Free energy of the Ising ferromagnet in a field on a three-dimensional net with coordination 4 and 8

The infinite net has sites A and B in each cell (x,y,z). The bonds are A–A(1,0,0), A–A(0,1,0), A–B, A–B(0,1,0), A–B(0,0,−1), A–B(1,1,−1) and their translates, where a bare letter means cell 0. Each site has a spin + or −, and δᵢⱼ is 1 for equal spins and 0 otherwise, while uᵢ is 1 for + and 0 for −. The Boltzmann weight has a factor (5/4)^δᵢⱼ for each bond and (4/3)^uᵢ for each site. Up to a shift of the energy's zero, that is H = −ΣJσᵢσⱼ − hΣσᵢ with βJ = 0.112 and βh = 0.144. Z sums these weights on a box of N sites with free boundaries. Bound p = lim (ln Z)/N, which is −βf per site.

Bounds are rounded outwards (lower ones down, upper ones up), and the gaps between them come from the printed numbers.

Give the states +, − independent probabilities (8/11, 3/11) on A; (2/3, 1/3) on B. By Gibbs–Bogoliubov, p is at least any state's entropy plus its mean log weight, here 0.61123 + 1.75482 ln(5/4) + (23/33) ln(4/3), so p ≥ 1.2033.

Order the sites by z, then y, then x, then letter, and write the weight as a product of one factor W per site, which depends on that site and on a few earlier ones, its shield. Summing over the last site turns its W into a number R(shield), and so on backwards, so each site multiplies Z by between min R and max R. Moving a positive factor from some sites in one W to their translates in another leaves p unchanged, and can make R more even. Each site is numbered 0, and its shield 1, 2, … is the first k of its list, but always includes those before the semicolon, with which it interacts.
A: A(−1,0,0), A(0,−1,0), B(1,1,−1), B(0,0,−1); B(1,2,−1), B(0,1,−1), A(1,−1,0), B(2,1,−1), B(1,0,−1), B(0,2,−1), B(2,2,−1), B(−1,0,0), B(1,3,−1)
B: A, A(0,−1,0); B(−1,−1,0), B(0,−1,0), B(−1,0,0), B(−1,−2,0), B(−2,−1,0), B(1,−1,0), B(0,−2,0), A(1,−1,0), B(−2,0,0), B(−2,−2,0), B(2,1,−1)

With nothing moved, only the sites that interact with site 0 matter.
A: W = (5/4)^(δ₀₁ + δ₀₂ + δ₀₃ + δ₀₄) · (4/3)^u₀, so R(++++) = 625/192 + 1 = 817/192, R(+++−) = R(++−+) = R(+−++) = R(−+++) = 125/48 + 5/4 = 185/48, R(+−−−) = R(−+−−) = R(−−+−) = R(−−−+) = 5/3 + 125/64 = 695/192, R(−−−−) = 4/3 + 625/256 = 2899/768, and otherwise R = 175/48.
B: W = (5/4)^(δ₀₁ + δ₀₂) · (4/3)^u₀, so R(++) = 25/12 + 1 = 37/12, R(+−) = R(−+) = 5/3 + 5/4 = 35/12, R(−−) = 4/3 + 25/16 = 139/48.
Hence 695/192 × 139/48 ≤ e^(2p) ≤ 817/192 × 37/12, and 1.174 ≤ p ≤ 1.288.

At k = 2, move factors from 1 of A to 0 of A; 2 of A to 0 of A; 3 of A to 0 of B; 4 of A to 0 of B; 1 of B to 0 of A and 2 of B to 0 of A.
A: W = (5/4)^(δ₀₁ + δ₀₂ + δ₀₃ + δ₀₄) · (4/3)^u₀ · (20/19)^(2u₀ − u₁ − u₂ − u₃ − u₄) · (23/22)^(2u₀), so R(++++) = 3.21097 + 0.81451 ≈ 4.025, R(+++−) = R(++−+) = R(+−++) = R(−+++) = 2.704 + 1.072 = 3.776, R(+−−−) = R(−+−−) = R(−−+−) = R(−−−+) = 1.918 + 1.855 = 3.773, R(−−−−) = 1.615 + 2.441 = 4.056, and otherwise R = 3.687.
B: W = (5/4)^(δ₀₁ + δ₀₂) · (4/3)^u₀ · (20/19)^(2u₀) · (22/23)^(u₁ + u₂), so R(++) = 2.112 + 0.915 = 3.027, R(+−) = R(−+) = 1.766 + 1.196 = 2.962, R(−−) = 1.477 + 1.563 = 3.040.
Hence, rounding outwards, 3.687 × 2.962 ≤ e^(2p) ≤ 4.057 × 3.040, and 1.195 ≤ p ≤ 1.257.

Next, arbitrary moved factors are optimized for each side separately, the lower one by a local search. The upper bound is then the Markov entropy decomposition, which replaces the entropy per site by that of a site given its shield. Gaps are relative to Δ = p − 1.1717, the gain over uniformly random states, which is 0.0461 at the midpoint of the best bounds.
k | shield states | p ≥ | p ≤ | gap/Δ | time
2 | 20 | 1.209 | 1.249 | 87% | 0.1 s
3 | 24 | 1.209 | 1.236 | 59% | 0.2 s
4 | 32 | 1.209 | 1.236 | 59% | 0.2 s
5 | 64 | 1.209 | 1.235 | 56% | 0.2 s
7 | 256 | 1.211 | 1.226 | 33% | 0.4 s
9 | 1,024 | 1.2152 | 1.2208 | 12% | 1 s
11 | 4,096 | 1.2158 | 1.2200 | 9.1% | 7 s
13 | 16,384 | 1.2161 | 1.2195 | 7.4% | 29 s

Adding B(−1,−1,0) for B at k = 3 divides the gap by 1.5, while adding B(0,−1,0) for B at k = 4 doesn't change it to the digits shown. The Bethe approximation, 1.2168, is not excluded by the bounds. At k = 7, the upper bound is 1.288 with nothing moved, 1.252 with one-site factors and 1.226 with pairs, as with all factors.

The local distribution that attains the k = 13 upper bound has, uncertified, ⟨δᵢⱼ⟩ = 0.619 and ⟨uᵢ⟩ = 0.669, against 0.585 and 0.697 in the product state. With the weight (4/3)^(uᵢ) changed to w^(uᵢ), w = 10/9 gives p ≤ 1.1066 and w = 8/5 gives p ≤ 1.3489. As p is convex in ln w, with slope ⟨uᵢ⟩, chords to p ≥ 1.2161 prove 0.60 ≤ ⟨uᵢ⟩ ≤ 0.73, averaged over sites.